Testing seven moments of four fermion modes

The c are fermion operators, and n = c†c. Does any state have these means?
  (a) ⟨n₁⟩ = 0.9, ⟨n₂⟩ = 0.4, ⟨n₃⟩ = 0.2, ⟨n₂n₃⟩ = 0, ⟨n₂n₄⟩ = 0, ⟨n₁c†₂c₃⟩ = 0.2, ⟨n₁c†₂c₄⟩ = −0.4
  (b) ⟨n₁⟩ = 0.46, ⟨n₂⟩ = 0.9, ⟨n₃⟩ = 0.9, ⟨n₂n₃⟩ = 0.24, ⟨n₂n₄⟩ = 0.2, ⟨n₁c†₂c₃⟩ = 0.44, ⟨n₁c†₂c₄⟩ = 0.38
  (c) ⟨n₁⟩ = 0.2, ⟨n₂⟩ = 0.9, ⟨n₃⟩ = 0.54, ⟨n₂n₃⟩ = 0.4, ⟨n₂n₄⟩ = 0.46, ⟨n₁c†₂c₃⟩ = 0.1, ⟨n₁c†₂c₄⟩ = 0.28
  (d) ⟨n₁⟩ = 0.12, ⟨n₂⟩ = 0.3, ⟨n₃⟩ = 1, ⟨n₂n₃⟩ = 0.2, ⟨n₂n₄⟩ = 0.14, ⟨n₁c†₂c₃⟩ = 0.26, ⟨n₁c†₂c₄⟩ = 0.1

(a) For A = x₁·n₁ + x₂·c†₂c₃ + x₃·c†₄c₂ with real x, every state has ⟨A†A⟩ = xᵀMx ≥ 0 (the G condition). Here Mᵢⱼ is the real part of ⟨Oᵢ†Oⱼ⟩, for the operators O in A. The given means are real, so the adjoint of each operator has the same mean:
  M₁₁ = ⟨n₁⟩; M₁₂ = ⟨n₁c†₂c₃⟩; M₁₃ = ⟨n₁c†₂c₄⟩
  M₂₂ = ⟨n₃⟩ − ⟨n₂n₃⟩; M₂₃ = 0
  M₃₃ = ⟨n₂⟩ − ⟨n₂n₄⟩
With the given numbers, M = [[0.9, 0.2, −0.4], [0.2, 0.2, 0], [−0.4, 0, 0.4]]. No principal 2 × 2 minor is negative. Completing squares,
  10xᵀMx = 2(x₁ + x₂)² + 4(−x₁ + x₃)² + 3x₁².

No square has a negative coefficient, which proves nothing by itself. But the means are those of 2|1100⟩ + |1010⟩ − 2|1001⟩ + |0011⟩ (created in the order of the modes), of squared norm 10.

(b) With the given numbers, M = [[0.46, 0.44, 0.38], [0.44, 0.66, 0], [0.38, 0, 0.7]]. Completing squares,
  50xᵀMx = (11/3)(2x₁ + 3x₂)² + (1/75)(25x₁ + 57x₃)² − (208/25)x₃².

The squared forms are independent, so a negative coefficient makes xᵀMx negative for some x, and no state has these means. For example, A = 2n₁ − c†₂c₃ − c†₄c₂ demands 4⟨n₁⟩ + ⟨n₂⟩ + ⟨n₃⟩ − ⟨n₂n₃⟩ − ⟨n₂n₄⟩ − 4⟨n₁c†₂c₃⟩ − 4⟨n₁c†₂c₄⟩ ≥ 0, but 4·0.46 + 0.9 + 0.9 − 0.24 − 0.2 − 4·0.44 − 4·0.38 = −0.08.

(c) With the given numbers, M = [[0.2, 0.1, 0.28], [0.1, 0.14, 0], [0.28, 0, 0.44]]. Completing squares,
  50xᵀMx = (1/7)(5x₁ + 7x₂)² + (2/11)(7x₁ + 11x₃)² − (191/77)x₁².

No state has these means: A = 2n₁ − c†₂c₃ − c†₄c₂ demands 4⟨n₁⟩ + ⟨n₂⟩ + ⟨n₃⟩ − ⟨n₂n₃⟩ − ⟨n₂n₄⟩ − 4⟨n₁c†₂c₃⟩ − 4⟨n₁c†₂c₄⟩ ≥ 0, but 4·0.2 + 0.9 + 0.54 − 0.4 − 0.46 − 4·0.1 − 4·0.28 = −0.14.

(d) With the given numbers, M = [[0.12, 0.26, 0.1], [0.26, 0.8, 0], [0.1, 0, 0.16]]. Completing squares,
  50xᵀMx = (1/8)(5x₁ + 8x₃)² + (1/184)(23x₁ + 104x₂)² − (432/23)x₂².

No state has these means: A = 3n₁ − c†₂c₃ − 2c†₄c₂ demands 9⟨n₁⟩ + 4⟨n₂⟩ + ⟨n₃⟩ − ⟨n₂n₃⟩ − 4⟨n₂n₄⟩ − 6⟨n₁c†₂c₃⟩ − 12⟨n₁c†₂c₄⟩ ≥ 0, but 9·0.12 + 4·0.3 + 1 − 0.2 − 4·0.14 − 6·0.26 − 12·0.1 = −0.24.